Adsorbed layer on the centred rectangular lattice, with V₁, V₂, V₃ and W

The infinite centred rectangular lattice consists of the integer points (x, y) with x + y even, with metric R² = x² + 2y². Each site has an occupation n = 0 or 1, and H = Σ V nᵢnⱼ + Σ W nᵢnⱼnₖ, counting each pair once, with couplings labelled by symmetry class. The particles model adatoms on the long-bridge sites of a bcc(110) face, ignoring any lower symmetry of the substrate. W acts on every image of the triangle (0,0), (1,1), (0,2) (2 per site).

class | R² | example | pairs per site
1 | 3 | (0,0) to (1,1) | 2
2 | 4 | (0,0) to (2,0) | 1
3 | 8 | (0,0) to (0,2) | 1

Bound the least energy per site E₀ at each coverage θ from 0 to 1, for (V₁, V₂, V₃, W) = (10, 1, −7, 3), (12, 5, 2, −1), (6, 2, 5, 2), (20, 13, 2, 4), (8, 1, 6, 3), (6, 1, 1, 1), (5, 1, 2, −1), (3, 2, 2, 1), (8, 7, 4, −1) and (3, 2, 1, 1).

With spatial averages θ = ⟨n⟩, P = ⟨nᵢnⱼ⟩ and T = ⟨nᵢnⱼnₖ⟩, the energy per site is E = 2V₁P₁ + V₂P₂ + V₃P₃ + 2WT. An inequality that holds in every state of a small cluster can be averaged over all the cluster's symmetry images. That makes it a linear constraint on these moments in any configuration, periodic or not. Below, a, b, c, … are the values on a cluster's sites, in order, and brackets give the classes of their pairs. Coexisting domains of two structures attain the chord between their points (θ, E). Kanamori's method proves a chord to be E₀ by writing E minus the chord as a sum of nonnegative terms.

For (10, 1, −7, 3), E = 20P₁ + P₂ − 7P₃ + 6T. A search of periodic cells suggests these structures, with moments (θ, P₁, P₂, P₃, T):
I: the empty lattice; (0, 0, 0, 0, 0); E = 0
II: particles only where x ≡ 0 mod 3 (3-site cell); (1/3, 0, 0, 1/3, 0); E = −7/3
III: particles only where x ≡ 0 mod 2 (2-site cell); (1/2, 0, 1/2, 1/2, 0); E = −3
IV: vacancies only where x ≡ 0 mod 3 (3-site cell); (2/3, 1/3, 1/3, 2/3, 1/3); E = 13/3
V: the full lattice; (1, 1, 1, 1, 1); E = 20

On the pair a (0,0), b (0,2) [in class 3], L₁ = ⟨b(1−a)⟩ = θ − P₃ ≥ 0.
Chord I–II is exact, as E + 7θ = 7L₁ + 20P₁ + P₂ + 6T ≥ 0.
On the triangle a (0,0), b (2,0), c (1,1) [ac, bc in class 1; ab in 2], the integer N = a+b+c has ⟨N⟩ = 3θ and ⟨N²⟩ = 3θ + 4P₁ + 2P₂, so (N−1)(N−2) ≥ 0 gives L₂ = 1 − 3θ + 2P₁ + P₂ ≥ 0.
Chord II–III is exact, as E − (−4θ − 1) = 7L₁ + L₂ + 18P₁ + 6T ≥ 0.
On (0,0), (1,1) [in class 1], L₃ = ⟨(1−a)(1−b)⟩ = 1 − 2θ + P₁ ≥ 0.
On (0,0), (1,1), (0,2) [ab, bc in 1; ac in 3; abc in T], ⟨a(1−b)(1−c) + c(1−a)(1−b)⟩ = 2θ − 2P₁ − 2P₃ + 2T, so L₄ = θ − P₁ − P₃ + T ≥ 0.
Chord III–IV is exact, as E − (44θ − 25) = L₁ + L₂ + 24L₃ + 6L₄ ≥ 0.
On (0,0), (2,0) [in class 2], L₅ = ⟨(1−a)(1−b)⟩ = 1 − 2θ + P₂ ≥ 0.
Chord IV–V is exact, as E − (47θ − 27) = L₁ + 26L₃ + 6L₄ + L₅ ≥ 0.

So at chemical potential μ the ground state has θ = 1/3 for −7 < μ < −4, θ = 1/2 for −4 < μ < 44 and θ = 2/3 for 44 < μ < 47. A linear program at fixed θ also bounds E₀, starting from the range that the one-site moment leaves each term alone (Fréchet's inequalities). The table gives its bound at the θ of II, III and IV as larger clusters are admitted, and the worst gap there, relative to the 29/4 by which III beats a random arrangement with the same θ, which has E = 17/4.

θ | 1/3 | 1/2 | 2/3 | gap
each term alone (Fréchet) | −7/3 | −7/2 | 7/3 | 28%
plus L on ≤ 3 sites | −7/3 | −3 | 13/3 | 0

For (12, 5, 2, −1), E = 24P₁ + 5P₂ + 2P₃ − 2T. The candidates are:
I: θ = 0, E = 0
VI: particles only at (0,0), with periods (2,2), (2,−2) (4-site cell); (1/4, 0, 0, 0, 0); E = 0
II: θ = 1/3, E = 2/3
III: θ = 1/2, E = 7/2
IV: θ = 2/3, E = 31/3
V: θ = 1, E = 29

On (0,0), (1,1), (0,2) [ab, bc in class 1; abc in T], ⟨ab(1−c) + bc(1−a)⟩ = 2P₁ − 2T, so L₆ = P₁ − T ≥ 0.
Chord I–VI is exact, as E = 2L₆ + 22P₁ + 5P₂ + 2P₃ ≥ 0.
On the rhombus a (1,−1), b (0,0), c (2,0), d (1,1) [ab, ac, bd, cd in 1; bc in 2; ad in 3], N = a+b+c+d has ⟨N⟩ = 4θ and ⟨N²⟩ = 4θ + 8P₁ + 2P₂ + 2P₃, so (N−1)(N−2) ≥ 0 gives L₇ = 1 − 4θ + 4P₁ + P₂ + P₃ ≥ 0.
Chord VI–II is exact, as E − (8θ − 2) = 2L₆ + 2L₇ + 14P₁ + 3P₂ ≥ 0.
Chord II–III is exact, as E − (17θ − 5) = 3L₂ + 2L₆ + 2L₇ + 8P₁ ≥ 0.
On the sites of L₄, L₈ = ⟨(1−a)(1−b)(1−c)⟩ = 1 − 3θ + 2P₁ + P₃ − T ≥ 0.
Chord III–IV is exact, as E − (41θ − 17) = 5L₂ + 10L₃ + 2L₈ ≥ 0.
Chord IV–V is exact, as E − (56θ − 27) = 20L₃ + 5L₅ + 2L₈ ≥ 0.
So θ = 1/4 for 0 < μ < 8, θ = 1/3 for 8 < μ < 17, θ = 1/2 for 17 < μ < 41 and θ = 2/3 for 41 < μ < 56.

For (6, 2, 5, 2), E = 12P₁ + 2P₂ + 5P₃ + 4T. The candidates are:
I: θ = 0, E = 0
VI: θ = 1/4, E = 0
VII: particles only where y ≡ 0 mod 3 (3-site cell); (1/3, 0, 1/3, 0, 0); E = 2/3
VIII: particles only where x − y ≡ 0 mod 4 (2-site cell); (1/2, 1/4, 0, 0, 0); E = 3
IX: vacancies only where y ≡ 0 mod 3 (3-site cell); (2/3, 1/3, 2/3, 1/3, 0); E = 7
X: vacancies only at (0,0), with periods (2,2), (2,−2) (4-site cell); (3/4, 1/2, 1/2, 1/2, 1/4); E = 21/2
V: θ = 1, E = 23

Chord I–VI is exact, as E = 12P₁ + 2P₂ + 5P₃ + 4T ≥ 0.
Chord VI–VII is exact, as E − (8θ − 2) = 2L₇ + 4P₁ + 3P₃ + 4T ≥ 0.
Chord VII–VIII is exact, as E − (14θ − 4) = 2L₇ + 2L₈ + P₃ + 6T ≥ 0.
On the sites of L₁, L₉ = ⟨(1−a)(1−b)⟩ = 1 − 2θ + P₃ ≥ 0.
On the sites of L₇, N = a+b+c+d has ⟨N⟩ = 4θ and ⟨N²⟩ = 4θ + 8P₁ + 2P₂ + 2P₃, so (N−2)(N−3) ≥ 0 gives L₁₀ = 3 − 8θ + 4P₁ + P₂ + P₃ ≥ 0.
Chord VIII–IX is exact, as E − (24θ − 9) = 2L₈ + L₉ + 2L₁₀ + 6T ≥ 0.
Chord IX–X is exact, as E − (42θ − 21) = 8L₃ + 4L₄ + 7L₉ + 2L₁₀ ≥ 0.
Chord X–V is exact, as E − (50θ − 27) = 16L₃ + 4L₄ + 2L₅ + 9L₉ ≥ 0.
So θ = 1/4 for 0 < μ < 8, θ = 1/3 for 8 < μ < 14, θ = 1/2 for 14 < μ < 24, θ = 2/3 for 24 < μ < 42 and θ = 3/4 for 42 < μ < 50. At θ = 2/3 the linear program's bound, with Fréchet's inequalities always kept, drops from 7 to 19/3 without L₁₀. No other single L matters there.

For (20, 13, 2, 4), E = 40P₁ + 13P₂ + 2P₃ + 8T. The candidates are:
I: θ = 0, E = 0
VI: θ = 1/4, E = 0
II: θ = 1/3, E = 2/3
III: θ = 1/2, E = 15/2
IV: θ = 2/3, E = 65/3
X: θ = 3/4, E = 59/2
V: θ = 1, E = 63

Chord I–VI is exact, as E = 40P₁ + 13P₂ + 2P₃ + 8T ≥ 0.
Chord VI–II is exact, as E − (8θ − 2) = 2L₇ + 32P₁ + 11P₂ + 8T ≥ 0.
Chord II–III is exact, as E − (41θ − 13) = 11L₂ + 2L₇ + 10P₁ + 8T ≥ 0.
Chord III–IV is exact, as E − (85θ − 35) = L₁ + 2L₂ + 8L₄ + 11L₁₀ ≥ 0.
Chord IV–X is exact, as E − (94θ − 41) = 8L₃ + 8L₄ + 3L₅ + 10L₁₀ ≥ 0.
Chord X–V is exact, as E − (134θ − 71) = 48L₃ + 8L₄ + 13L₅ + 10L₉ ≥ 0.
So θ = 1/4 for 0 < μ < 8, θ = 1/3 for 8 < μ < 41, θ = 1/2 for 41 < μ < 85, θ = 2/3 for 85 < μ < 94 and θ = 3/4 for 94 < μ < 134. At θ = 1/2 the linear program's bound drops from 15/2 to 7 without L₂. No other single L matters there.

For (8, 1, 6, 3), E = 16P₁ + P₂ + 6P₃ + 6T. The candidates are:
I: θ = 0, E = 0
VI: θ = 1/4, E = 0
VII: θ = 1/3, E = 1/3
III: θ = 1/2, E = 7/2
IX: θ = 2/3, E = 8
X: θ = 3/4, E = 13
V: θ = 1, E = 29

Chord I–VI is exact, as E = 16P₁ + P₂ + 6P₃ + 6T ≥ 0.
Chord VI–VII is exact, as E − (4θ − 1) = L₇ + 12P₁ + 5P₃ + 6T ≥ 0.
Chord VII–III is exact, as E − (19θ − 6) = L₇ + 5L₈ + 2P₁ + 11T ≥ 0.
Chord III–IX is exact, as E − (27θ − 10) = 2L₃ + 5L₈ + L₁₀ + 11T ≥ 0.
Chord IX–X is exact, as E − (60θ − 32) = 18L₃ + 6L₄ + 11L₉ + L₁₀ ≥ 0.
Chord X–V is exact, as E − (64θ − 35) = 22L₃ + 6L₄ + L₅ + 12L₉ ≥ 0.
So θ = 1/4 for 0 < μ < 4, θ = 1/3 for 4 < μ < 19, θ = 1/2 for 19 < μ < 27, θ = 2/3 for 27 < μ < 60 and θ = 3/4 for 60 < μ < 64. At θ = 2/3 the linear program's bound drops from 8 to 23/3 without L₁₀. No other single L matters there.

For (6, 1, 1, 1), E = 12P₁ + P₂ + P₃ + 2T. The candidates are:
I: θ = 0, E = 0
VI: θ = 1/4, E = 0
III: θ = 1/2, E = 1
IX: θ = 2/3, E = 5
X: θ = 3/4, E = 15/2
V: θ = 1, E = 16

Chord I–VI is exact, as E = 12P₁ + P₂ + P₃ + 2T ≥ 0.
Chord VI–III is exact, as E − (4θ − 1) = L₇ + 8P₁ + 2T ≥ 0.
Chord III–IX is exact, as E − (24θ − 11) = 8L₃ + L₁₀ + 2T ≥ 0.
Chord IX–X is exact, as E − (30θ − 15) = 10L₃ + 2L₄ + 2L₉ + L₁₀ ≥ 0.
Chord X–V is exact, as E − (34θ − 18) = 14L₃ + 2L₄ + L₅ + 3L₉ ≥ 0.
So θ = 1/4 for 0 < μ < 4, θ = 1/2 for 4 < μ < 24, θ = 2/3 for 24 < μ < 30 and θ = 3/4 for 30 < μ < 34.

For (5, 1, 2, −1), E = 10P₁ + P₂ + 2P₃ − 2T. The candidates are:
I: θ = 0, E = 0
VI: θ = 1/4, E = 0
VII: θ = 1/3, E = 1/3
III: θ = 1/2, E = 3/2
IV: θ = 2/3, E = 13/3
V: θ = 1, E = 11

Chord I–VI is exact, as E = 2L₆ + 8P₁ + P₂ + 2P₃ ≥ 0.
Chord VI–VII is exact, as E − (4θ − 1) = 2L₆ + L₇ + 4P₁ + P₃ ≥ 0.
Chord VII–III is exact, as E − (7θ − 2) = L₆ + L₇ + L₈ + 3P₁ ≥ 0.
Chord III–IV is exact, as E − (17θ − 7) = 3L₃ + L₆ + L₈ + L₁₀ ≥ 0.
Chord IV–V is exact, as E − (20θ − 9) = 6L₃ + L₅ + 2L₈ ≥ 0.
So θ = 1/4 for 0 < μ < 4, θ = 1/3 for 4 < μ < 7, θ = 1/2 for 7 < μ < 17 and θ = 2/3 for 17 < μ < 20.

For (3, 2, 2, 1), E = 6P₁ + 2P₂ + 2P₃ + 2T. The candidates are:
I: θ = 0, E = 0
VI: θ = 1/4, E = 0
VIII: θ = 1/2, E = 3/2
IX: θ = 2/3, E = 4
X: θ = 3/4, E = 11/2
V: θ = 1, E = 12

Chord I–VI is exact, as E = 6P₁ + 2P₂ + 2P₃ + 2T ≥ 0.
Chord VI–VIII is exact, as E − (6θ − 3/2) = (3/2)L₇ + (1/2)P₂ + (1/2)P₃ + 2T ≥ 0.
On the sites of L₆, L₁₁ = ⟨b(1−a)(1−c)⟩ = θ − 2P₁ + T ≥ 0.
Chord VIII–IX is exact, as E − (15θ − 6) = 2L₁₀ + L₁₁ + T ≥ 0.
Chord IX–X is exact, as E − (18θ − 8) = 2L₃ + 2L₁₀ + 2L₁₁ ≥ 0.
Chord X–V is exact, as E − (26θ − 14) = 10L₃ + 2L₅ + 2L₉ + 2L₁₁ ≥ 0.
So θ = 1/4 for 0 < μ < 6, θ = 1/2 for 6 < μ < 15, θ = 2/3 for 15 < μ < 18 and θ = 3/4 for 18 < μ < 26.

For (8, 7, 4, −1), E = 16P₁ + 7P₂ + 4P₃ − 2T. The candidates are:
I: θ = 0, E = 0
VI: θ = 1/4, E = 0
VIII: θ = 1/2, E = 4
IV: θ = 2/3, E = 29/3
X: θ = 3/4, E = 13
V: θ = 1, E = 25

Chord I–VI is exact, as E = 2L₆ + 14P₁ + 7P₂ + 4P₃ ≥ 0.
On the rhombus a (1,−1), b (0,0), c (2,0), d (1,1) [ab, ac, bd, cd in 1; bc in 2; ad in 3; abd, acd in T], L₁₂ = ⟨abc + bcd(1−a) + (1−a)(1−b)(1−c)(1−d)⟩ = 1 − 4θ + 4P₁ + P₂ + P₃ − 2T ≥ 0.
Chord VI–VIII is exact, as E − (16θ − 4) = 3L₇ + L₁₂ + 3P₂ ≥ 0.
Chord VIII–IV is exact, as E − (34θ − 13) = 3L₅ + 3L₁₀ + L₁₂ ≥ 0.
Chord IV–X is exact, as E − (40θ − 17) = 4L₃ + 5L₅ + 2L₈ + 2L₁₀ ≥ 0.
Chord X–V is exact, as E − (48θ − 23) = 12L₃ + 7L₅ + 2L₈ + 2L₉ ≥ 0.
So θ = 1/4 for 0 < μ < 16, θ = 1/2 for 16 < μ < 34, θ = 2/3 for 34 < μ < 40 and θ = 3/4 for 40 < μ < 48.

For (3, 2, 1, 1), E = 6P₁ + 2P₂ + P₃ + 2T. The candidates are:
I: θ = 0, E = 0
VI: θ = 1/4, E = 0
II: θ = 1/3, E = 1/3
III: θ = 1/2, E = 3/2
IX: θ = 2/3, E = 11/3
X: θ = 3/4, E = 5
V: θ = 1, E = 11

Chord I–VI is exact, as E = 6P₁ + 2P₂ + P₃ + 2T ≥ 0.
Chord VI–II is exact, as E − (4θ − 1) = L₇ + 2P₁ + P₂ + 2T ≥ 0.
Chord II–III is exact, as E − (7θ − 2) = L₂ + L₇ + 2T ≥ 0.
On the rhombus a (1,−1), b (0,0), c (2,0), d (1,1) [bc in 2; ad in 3; abd, acd in T], L₁₃ = ⟨abcd + a(1−b)(1−c)(1−d) + (1−a)(1−b)(1−c)⟩ = 1 − 2θ + P₂ − P₃ + 2T ≥ 0.
Chord III–IX is exact, as E − (13θ − 5) = (3/2)L₁₀ + (1/2)L₁₃ + T ≥ 0.
Chord IX–X is exact, as E − (16θ − 7) = 2L₄ + L₉ + 2L₁₀ ≥ 0.
Chord X–V is exact, as E − (24θ − 13) = 8L₃ + 2L₄ + 2L₅ + 3L₉ ≥ 0.
So θ = 1/4 for 0 < μ < 4, θ = 1/3 for 4 < μ < 7, θ = 1/2 for 7 < μ < 13, θ = 2/3 for 13 < μ < 16 and θ = 3/4 for 16 < μ < 24.

The searches whose results were kept took 0.4 s.